Gap between bands 1 and 2 in the continuum model of graphene twisted by 0.9°

Write wave vectors in the basis of two unit moiré reciprocal vectors, the second 60° anticlockwise of the first, so that G has integer entries and K = (1/3, 1/3). In one valley and in meV, layer 1 has 270 σ·p with p = k + G + K, and layer 2 has 270 σ·p with p = k + G − K. Tunnelling from 2 to 1 is T = Σ (40 + 120 σ·n) exp(iq·r), over q = (−1/3, −1/3), (2/3, −1/3), (−1/3, 2/3), where n is q's direction turned anticlockwise by 90°. Number the bands in order as …, −1, 1, …, continuing from the bare cones. Bound Δ = min E₂(k) − max E₁(k).

Bounds, including those on ‖W‖ and |k| below, are rounded outwards (lower ones down, upper ones up). Percentages and bounds on Δ come from the printed numbers.

T is 40 times one sum of three phases on its diagonal, and 120 times two others off it, and the three sums' squared sizes add up to 9. So W, which is all of H but the kinetic term, has ‖W‖ ≤ 3√(40² + 120²) ≤ 380.

H has no lowest level, so a truncated matrix A gives no bound by itself. In the window |E| < 110, and for |k| ≤ 0.578, an omitted wave keeps a margin d = 270(|G ± K| − 0.578) − 380 − 110. If every d is positive, the omitted block of H − E has an inverse between ±1/d, even while W is being switched on. So by the Schur complement, with N states kept, bands 1 and 2 lie between levels N/2 + 1 and N/2 + 2 of A − R and the same levels of A + R, where R = Σ W|p⟩⟨p|W/d over the omitted states. A bound counts only if it falls inside the window. Where a coarse search puts the edges:

states | least d | E₁ at Γ, in A | certified | E₂ at (1/6, 0), in A | certified
24 | 270(√(7/3) − 0.578) − 490 ≈ −234 | 32.51 | no bound | 54.79 | no bound
48 | 270(√(13/3) − 0.578) − 490 ≈ −84 | 31.97 | no bound | 52.98 | no bound
108 | 270(√(25/3) − 0.578) − 490 ≈ 133 | 31.429 | [31.387, 31.471] | 53.137 | [53.101, 53.168]
168 | 270(√(37/3) − 0.578) − 490 ≈ 302 | 31.428 | [31.427, 31.429] | 53.137 | [53.136, 53.137]

In A, E₁ is too high with 24 or 48 states, and E₂ is too low with 48 states and too high with 24 states. Threefold rotations leave 1/3 of the zone, a polygon with corners Γ = (0, 0), M′ = (1/2, −1/2), M = (0, 1/2), K′ = (2/3, −1/3) and K = (1/3, 1/3).

k | bare cones | E₁ | E₂
Γ | 156, 156 | [31.4, 31.5] | [53.7, 53.8]
M′ | 78, 78 | [10.3, 10.4] | [93.1, 93.2]
K | 0, 156 | [−0.1, 0.1] | [94.5, 94.6]
K′ | 0, 156 | [−0.1, 0.1] | [94.5, 94.6]

A is affine in k. On a triangle, the top Ritz value of A + R in the centre's states up to band 1 is convex, and so greatest at a corner. Six triangles give E₁ ≤ 46.2:

corners | top Ritz value there
Γ, M, (1/6, 1/6) | 46.2, 18.6, 15.7
Γ, (1/3, −1/6), K | 44.1, 33.9, 25.8
Γ, M′, (1/3, −1/6) | 46.2, 18.6, 15.7
(1/6, 1/6), M, K | 16.9, 15.8, 5.7
(1/3, −1/6), M′, K′ | 16.9, 15.8, 5.7
(1/3, −1/6), K′, K | 21.5, 14.1, 32.1

For E₂, add to A − R a large multiple of the projector on the centre's states up to band 1. By its rank, the least eigenvalue is still at most the level that bounds E₂. That is concave, and so least at a corner. Six triangles give E₂ ≥ 31.3:

corners | least eigenvalue there
Γ, M, (1/6, 1/6) | 35.1, 86.9, 66.7
Γ, (1/3, −1/6), K | 31.3, 46.1, 80.7
Γ, M′, (1/3, −1/6) | 35.1, 86.9, 66.7
(1/6, 1/6), M, K | 66.8, 88.5, 90.9
(1/3, −1/6), M′, K′ | 66.8, 88.5, 90.9
(1/3, −1/6), K′, K | 57.0, 84.5, 70.3

Conversely, E₁ ≥ 31.427 at Γ and E₂ ≤ 51.338 at (3/32, 0), found by the bisection below, so Δ ≤ 19.911. The slack is the distance to that, as a share of its size. Now bisect the worst cell repeatedly, each half keeping its parent's bound if that is better.

triangles | max E₁ ≤ | min E₂ ≥ | Δ ≥ | slack | time
6 + 6 | 46.2 | 31.3 | −14.9 | 175% | 0.6 s
24 + 24 | 33.1 | 50.3 | 17.2 | 14% | 2.7 s
100 + 100 | 31.429 | 51.326 | 19.897 | 0.070% | 12 s

So 19.897 ≤ Δ ≤ 19.911 meV. Discarding the cells whose bounds rule them out puts the maximum within 0.0023 of Γ and the minimum within 0.019 of (3/32, 0), up to symmetry, so the gap is indirect.